The 1sσ level of FN¹⁵⁺ at R = 0.2 bohr

An electron in ℝ³ has H = −½Δ − 9/r_A − 7/r_B in atomic units, with A and B fixed 0.2 apart. In ξ = (r_A+r_B)/0.2 and η = (r_B−r_A)/0.2, 1sσ has axial angular momentum m = 0, no node in ξ and no node in η. We enclose the 1sσ eigenvalue E.

Bounds are rounded outwards (lower ones down, upper ones up). Gaps and percentages come from the printed numbers, unless stated otherwise.

At R = 0 the level is the 1s state of charge 16, at −128. At large R, 1sσ becomes A's n = 1 parabolic state with n₁ = 0, n₂ = 0, at −81/2.

With E = −50p², 2r_Ar_B(H−E) splits into
X = −∂(ξ²−1)∂ + p²(ξ²−1) − 3.2ξ on ξ > 1 and Y = −∂(1−η²)∂ + p²(1−η²) − 0.4η on |η| < 1.
Let α be X's lowest eigenvalue, and β Y's lowest. Both grow with p, and they cancel at the p of 1sσ. So any p and λ with α ≥ λ ≥ −β prove E ≥ −50p², and the reverse inequalities prove the reverse.

For a lower bound take p = 1.26 and λ = −0.97, and put ν = 3.2/2p = 80/63 and x = 2.52(ξ−1). Expand in Laguerre functions, f = e^(−x/2) Σ cₖLₖ(x). X is the diagonal 5.04(k+1/2) − ν(ν−1) − 3.2, plus D†D with D = x d/dx + x/2 − 17/63. D†D is a sum of squares that link neighbouring k. Dropping the squares that reach k ≥ 2 can only lower X + 0.97. It leaves a diagonal tail ≥ 10.0 and this form, exact in the proof and rounded here:
−0.05266c₀² + 4.987c₁² + (0.2698c₀ + c₁)².
Gaussian elimination, here and below on the exact form, gives the pivots 0.0202 (c₀), 2.38 (c₁). Each negative one counts an eigenvalue under λ, and with no negative pivot, α ≥ −0.97.

On series Σ (2l+1)uₗPₗ(η) of Legendre polynomials, Y − 0.97 has the form Σ [(2l+1)(l²+l−1.37)uₗ² + 0.4(l+1)(uₗ−uₗ₊₁)² + 1.5876(l+1)(l+2)(uₗ−uₗ₊₂)²/(2l+3)]. Dropping the squares that reach l ≥ 4 leaves a tail ≥ 18.63 and this symmetric 4×4 band matrix:
l | diagonal | to l+1 | to l+2 | pivot
0 | 0.0884 | −0.4 | −1.058 | 0.0884
1 | 4.995 | −0.8 | −1.905 | 3.19
2 | 26.21 | −1.2 | – | 3.73
3 | 77.52 | – | – | 70.8
With no negative pivot, β ≥ 0.97 and E ≥ −50(1.26)² ≥ −79.4.

For an upper bound keep every square, but set the coefficients with k ≥ 2 or l ≥ 4 to zero, which can only raise α and β. At p = 1.25, λ = −0.97 and ν = 32/25, X + 0.97 gives
−0.0884c₀² + 4.912c₁² + (0.28c₀ + c₁)² + (−0.72c₁)²,
which is about −0.010 at (c₀, c₁) = (1, 0), so α < −0.97. Y − 0.97 gives Σ [(2l+1)(l²+l−1.37)uₗ² + 0.4(l+1)(uₗ−uₗ₊₁)² + 1.5625(l+1)(l+2)(uₗ−uₗ₊₂)²/(2l+3)], which is about −0.21 at (u₀, u₁, u₂, u₃) = (21, 2, 1, 0). So β < 0.97 and E < −78.1.

Keeping N Laguerre and L Legendre terms, and tuning p, gives these bounds on E. The spreads are the distances between the two bounds on α, and on β, at the true p.
N | L | α spread | β spread | lower | upper | gap/(−E) | time
0 | 0 | – | – | −155 | none | – | 4 ms
2 | 2 | 0.001 | 1 | −130 | −77 | 67% | 7 ms
2 | 4 | 0.001 | 0.004 | −78.97 | −78.81 | 0.20% | 5 ms
3 | 6 | 5×10⁻⁵ | 2×10⁻⁶ | −78.8279 | −78.8264 | 0.0019% | 5 ms
4 | 6 | 4×10⁻⁶ | 2×10⁻⁶ | −78.82697 | −78.82680 | 0.00022% | 6 ms
5 | 8 | 5×10⁻⁷ | 1×10⁻¹⁰ | −78.826851 | −78.826837 | 1.8×10⁻⁵% | 5 ms
6 | 8 | 6×10⁻⁸ | 1×10⁻¹⁰ | −78.8268428 | −78.8268409 | 2.4×10⁻⁶% | 5 ms
The first row, with no squares, solves 2p + 1.6/p − 2.56/p² = 3.6. With long cuts but one whole group of squares omitted, the bound is −130 without p²(1−η²) (65% too low), −89.0 without 0.4(1−η) (13% too low) and −80.5 without D†D (2.1% too low).

Uncertified, the eigenfunctions of X and Y for 1sσ have ⟨ξ⟩ = 1.434, ⟨ξ²⟩ = 2.240, ⟨η⟩ = 0.184 and ⟨η²⟩ = 0.392. So ⟨1/r_A⟩ = 10(1.434 + 0.184)/(2.240 − 0.392) = 8.76, ⟨1/r_B⟩ = 10(1.434 − 0.184)/(2.240 − 0.392) = 6.76. Their unrounded values give ⟨−½Δ⟩ = 47.3 and, by the virial theorem, dE/dR = 158.

Changing B's charge at R = 0.2, cuts that reach a gap of 0.01% before rounding give:
Z_B | p | N | L | E
0 | 0.90 | 1 | 5 | [−40.502, −40.499]
1.75 | 0.99 | 3 | 5 | [−48.863, −48.860]
3.5 | 1.1 | 3 | 5 | [−57.877, −57.874]
5.25 | 1.2 | 3 | 5 | [−67.753, −67.749]
7 | 1.3 | 3 | 5 | [−78.829, −78.826]
8.75 | 1.4 | 3 | 5 | [−91.618, −91.616]
The lowest m = 0 level is concave in Z_B, with slope −⟨1/r_B⟩, so the chords beside 7 prove 6.32 ≤ ⟨1/r_B⟩ ≤ 7.31.